An electron and a repulsive charge in a hard sphere with a cubic field

In atomic units and without spin, H = ½p² + 1/r + 0.05(x⁴ + y⁴ + z⁴ − 3x²y² − 3y²z² − 3z²x²) in the continuum ball r < 3, with ψ = 0 at its wall. Enclose E, the lowest level with L_z ≡ 2 mod 4, odd parity in y and odd parity in z. Levels are counted within that sector.

Bounds are rounded outwards (lower ones and floors down, upper ones up). Gaps come from the printed numbers.

Split off U = 0.05(x⁴ + y⁴ + z⁴ − 3x²y² − 3y²z² − 3z²x²), which is at least −2.7 in the ball. The rest separates, and local energies bound its first levels:
level | orbital (m) | at least | with U = −2.7
1 | 4f (2) | 3.214 | 0.514
2 | 6h (2) | 5.324 | 2.624
3 | 5f (2) | 6.644 | 3.944
4 | 8k (2) | 7.987 | 5.287

Try f = r³(3 − r)Y(3, 2), where Y(ℓ, m) are normalized spherical harmonics with Condon–Shortley signs, taken real and going as sin mφ.
  (x⁴ + y⁴ + z⁴ − 3x²y² − 3y²z² − 3z²x²)Y(3, 2) = r⁴[−(4/11)Y(3, 2) + (5√858/858)Y(7, 6) + (5√6/66)Y(7, 2)], and ⟨r⁴⟩ = 2673/91.
With ⟨½p²⟩ = 55/18 and ⟨1/r⟩ = 11/24, E ≤ 55/18 + 11/24 − 243/455 ≤ 2.980, and the variance is 3.874. Temple's bound E ≥ ⟨H⟩ − variance/(ρ − ⟨H⟩) needs a floor ρ under level 2 but above ⟨H⟩, and 2.624 is too low.

To raise it, replace U by sU − 2.7(1 − s), so that every level rises with s. A floor ρ for one level then stays valid at larger s. There, each negative root of (H − ρ)v = μ(H − ρ)²v in a basis gives a floor ρ + 1/μ for one of the levels below (Lehmann). With 100 polynomials, and each s chosen beforehand from their Ritz values:
s | floor used | new floors, from level 1 | seconds, given the matrices
0.55 | 5.287 for level 4 | 1.764, 3.977, 5.233 | 0.004
1 | 5.233 for level 3 | 2.769, 5.062 | 0.004
With ρ = 5.062 as the floor for level 2, the single function f gives E ≥ 2.9798 − 3.874/2.082 ≥ 1.1. Two orthogonal functions, each normalized, do better:
function | row of H | row of H² | coefficient
r³(3 − r)Y(3, 2) | 2.97982, 0.90746 | 12.7535, 20.9836 | 50
r³(3 − r)(r − 9/4)Y(3, 2) | 0.90746, 7.52816 | 20.9836, 102.7380 | −12
That mixture has ⟨H⟩ ≈ 7444.65304/2644 ≈ 2.81568, ⟨H²⟩ ≈ 21497.702/2644 ≈ 8.1307 and variance 0.203, so 2.725 ≤ E ≤ 2.816.

Lehmann's lower bound is Temple's for the best mixture. Here it and Ritz's upper bound use polynomials in r, x, y and z that vanish at the wall, and Δ ≈ 2.29 is the distance to level 2.
degree | functions | Lehmann from 5.062 | Ritz | gap/Δ | seconds, given the matrices
4 | 1 | 1.1 | 3.0 | 0.83 | 0.003
5 | 2 | 2.725 | 2.806 | 0.035 | 0.003
6 | 4 | 2.734 | 2.793 | 0.026 | 0.003
7 | 6 | 2.738 | 2.793 | 0.024 | 0.003
8 | 10 | 2.746 | 2.776 | 0.013 | 0.003
10 | 20 | 2.76830 | 2.76915 | 3.7e-4 | 0.003
12 | 35 | 2.76877 | 2.76905 | 1.2e-4 | 0.004
14 | 56 | 2.7690172 | 2.7690209 | 1.6e-6 | 0.005
17 | 100 | 2.769020495 | 2.769020568 | 3.2e-8 | 0.008
The first floor, 2.624, is below E itself.

The best function has ⟨x⁴ + y⁴ + z⁴ − 3x²y² − 3y²z² − 3z²x²⟩ ≈ −9.74 (f has −10.7), and its largest weights are 0.99550 on Y(3, 2), 0.00243 on Y(7, 2), 0.00205 on Y(7, 6), 1.2e-5 on Y(9, 6) and 2.8e-6 on Y(9, 2) (uncertified).

Scaling the applied field:
factor | steps in s | level 2's floor before | after | lower | upper
0.1 | 1 | 5.054 | 5.302 | 3.17373 | 3.17374
0.3 | 1 | 4.514 | 5.256 | 3.08949 | 3.08950
0.7 | 2 | 3.434 | 5.151 | 2.91133 | 2.91134
1 | 2 | 2.624 | 5.062 | 2.76902 | 2.76903
1.3 | 3 | 1.814 | 4.964 | 2.61901 | 2.61902